Is there a gap in a dipole-conserving chain of thin-torus type?

Each site of an infinite chain has the states |0⟩, |1⟩, |2⟩, and H = Σhᵢ, where hᵢ acts on 3 consecutive sites as P₁ + P₂, with orthogonal projectors on
P₁: 3|020⟩ − 2|101⟩
P₂: the span of |011⟩, |012⟩, |021⟩, |022⟩, |102⟩, |110⟩, |111⟩, |112⟩, |120⟩, |121⟩, |122⟩, |201⟩, |202⟩, |210⟩, |211⟩, |212⟩, |220⟩, |221⟩, |222⟩
Bound Δ, the infimum of the positive spectrum over all finite defects and domain walls between zero-energy states.

All bounds are rounded outwards (lower ones down, upper ones up). The percentage width comes from the printed bounds, as does the percentage after “at least”, which is rounded down.

The moves conserve the count N(1) + 2N(2). Up to period 3, the repeating patterns on which no term acts are 0 and 001.

Upper bounds. H maps a finite defect in such patterns only to other shapes and positions of it, and any positive level among these is at least Δ. A search of thousands of defects for low levels gave these examples:
- …000 1002 000…, …000 10101 000… and …000 2001 000… form a closed class, which stays in place. On it 13H = [[9,−6,0], [−6,8,−6], [0,−6,9]]. Here there is 1 zero mode, and the next level is 9/13.
- …000 20002 000…, …000 101002 000…, …000 200101 000…, …000 1010101 000… and …000 1002001 000… form a closed class, which stays in place. On it 13H = [[18,−6,−6,0,0], [−6,13,0,−6,0], [−6,0,13,−6,0], [0,−6,−6,12,−6], [0,0,0,−6,9]]. Here there is 1 zero mode, and the next level is at most 0.6163, a root of 2197x³ − 8788x² + 10569x − 3690.
- …000 2001002 000… belongs to a closed class of 8 shapes, which stays in place. Here there is 1 zero mode, and the next level is at most 0.5818, a root of 2197x³ − 8112x² + 8957x − 2898.

On 4 sites, h₁+h₂ splits the strings on which it acts into connected classes:
0011 (and 9 more with this spectrum): 1
0020 0101 (and 1 more with this spectrum): [[9,−6], [−6,4]]/13, eigenvalues 0, 1
0110 (and 47 more with this spectrum): 2
0201 1011 (and 3 more with this spectrum): [[22,−6], [−6,17]]/13, eigenvalues 1, 2

On 5 sites, h₁+h₂+h₃ has these classes:
00011 (and 25 more with this spectrum): 1
00020 00101 (and 2 more with this spectrum): [[9,−6], [−6,4]]/13, eigenvalues 0, 1
00110 (and 28 more with this spectrum): 2
00201 01011 (and 3 more with this spectrum): [[22,−6], [−6,17]]/13, eigenvalues 1, 2
01020 01101 (and 1 more with this spectrum): [[22,−6], [−6,30]]/13, characteristic polynomial 13x² − 52x + 48, eigenvalues (26 − 2√13)/13, (26 + 2√13)/13
01102 (and 119 more with this spectrum): 3
02001 10020 10101: [[9,0,−6], [0,9,−6], [−6,−6,8]]/13, eigenvalues 0, 9/13, 17/13
02002 10102 (and 1 more with this spectrum): [[9,−6], [−6,17]]/13, characteristic polynomial 13x² − 26x + 9, eigenvalues (13 − 2√13)/13, (13 + 2√13)/13
02011 10111 (and 11 more with this spectrum): [[35,−6], [−6,30]]/13, eigenvalues 2, 3
02020 02101 10120: [[31,−6,−6], [−6,30,0], [−6,0,30]]/13, eigenvalues 22/13, 30/13, 3

A short certificate, checked exactly, is M = 0.4{h₁,h₂} + 0.3{h₂,h₃} + 0.3{h₃,h₄} + 0.5{h₁,h₃} + 0.5{h₂,h₄} + {h₁,h₄} + ΣᵢΣ_P aᵢ(P) Pᵢ ≥ 0, where h = ΣP:
projector | a₁, a₂, a₃, a₄ | 1 − Σa
P₁ | 0.09, 0.28, 0.28, 0.09 | 0.26
P₂ | 0.28, 0.09, 0.09, 0.28 | 0.26
The anticommutators have total weight 1 at each distance up to 3, as in H², and farther terms commute and have products ≥ 0. So the translates of M add up to at most H² − 0.26H, and Δ ≥ 0.26. On the tightest classes of connected states on which a term acts, M is
000011 (and 37 more with this spectrum): 7/25
000020 000101 (and 5 more with this spectrum): [[81,−54], [−54,36]]/1300, eigenvalues 0, 9/100
000200 001010 (and 1 more with this spectrum): [[63,−42], [−42,28]]/325, eigenvalues 0, 7/25
000201 001011 (and 1 more with this spectrum): [[289,−132], [−132,179]]/325, eigenvalues 7/25, 29/25
001020 001101: [[369,−357], [−357,845]]/650, eigenvalues 0.274, 1.59
002001 010020 010101 (and 1 more with this spectrum): eigenvalues 0, 0.00300, 0.462
002002 010102 (and 1 more with this spectrum): [[63,−117], [−117,219]]/325, eigenvalues 0.00118, 0.867
002010 010110: [[909,−828], [−828,2013]]/1300, eigenvalues 0.358, 1.89
010200 011010: [[909,−828], [−828,2273]]/1300, eigenvalues 0.399, 2.05
020011 100201 101011 (and 1 more with this spectrum): eigenvalues 7/25, 0.973, 2.65
020020 020101 101020 101101: eigenvalues 0.00163, 0.968, 1.23, 3.75
020100 101100: [[459,−417], [−417,885]]/650, eigenvalues 0.313, 1.75
102000 110100 (and 1 more with this spectrum): [[334,−162], [−162,199]]/325, eigenvalues 7/25, 34/25
102001 110020 110101 (and 1 more with this spectrum): eigenvalues 7/25, 1.11, 2.71

Lower bounds. Let εₘ be the least nonzero level of m consecutive terms with open ends. Terms more than 2 apart commute, so their products are ≥ 0, and ‖h‖ ≤ 1. Squaring the block and adding its translates, as Knabe did, then gives Δ ≥ (mεₘ − 2²)/(m − 2), which no length below makes positive. More flexibly, a semidefinite program makes Σᵢⱼhᵢhⱼ/(m − |i − j|) − γΣhᵢ/m + Y⊗1 − 1⊗Y ≥ 0 on the block, where Y acts on the excited states of m − 1 terms, within each class of strings that they connect. Over all translates Y cancels and only distant products are missing, so H² ≥ γH and Δ ≥ γ.
m | largest matrix | εₘ ≥ | in the class of | unknowns in Y | γ | seconds
3 | 3 | 0.4452 | 02002 | 72 | 0.384 | 0.3
4 | 4 | 0.4452 | 002002 | 247 | 0.384 | 1
5 | 5 | 0.4452 | 0002002 | 807 | 0.503 | 5

What mattered at m = 5. Each version of that inequality is limited by a worst block state (uncertified), whose products at distance 0, 1, … add up to about the best γ, in units of its energy. With Y = 0 it has 25, ≈0, 50, ≈0, 25% of its energy on successive terms (averaged over degenerate states), whereas Y forces equal shares.
version | % of its energy in the leading parts of h | products by distance | γ
Y = 0 | P₁: 50, P₂: 50 | 1.0000, ≈0, −0.9245, ≈0, ≈0 | 0.0754
no products beyond distance 2 | P₁: 100 | 1.000, ≈0, −0.615 | 0.384
full | P₁: 100 | 1.000, ≈0, −0.510, ≈0, 0.013 | 0.503

So 0.503 ≤ Δ ≤ 0.5818, a width of 14% of the upper bound. The level ε₅ ≤ 0.4453, with 25, ≈0, 50, ≈0, 25% of its energy on successive terms (averaged over its degenerate states), lies at least 11% below Δ: the ends put it inside the bulk gap.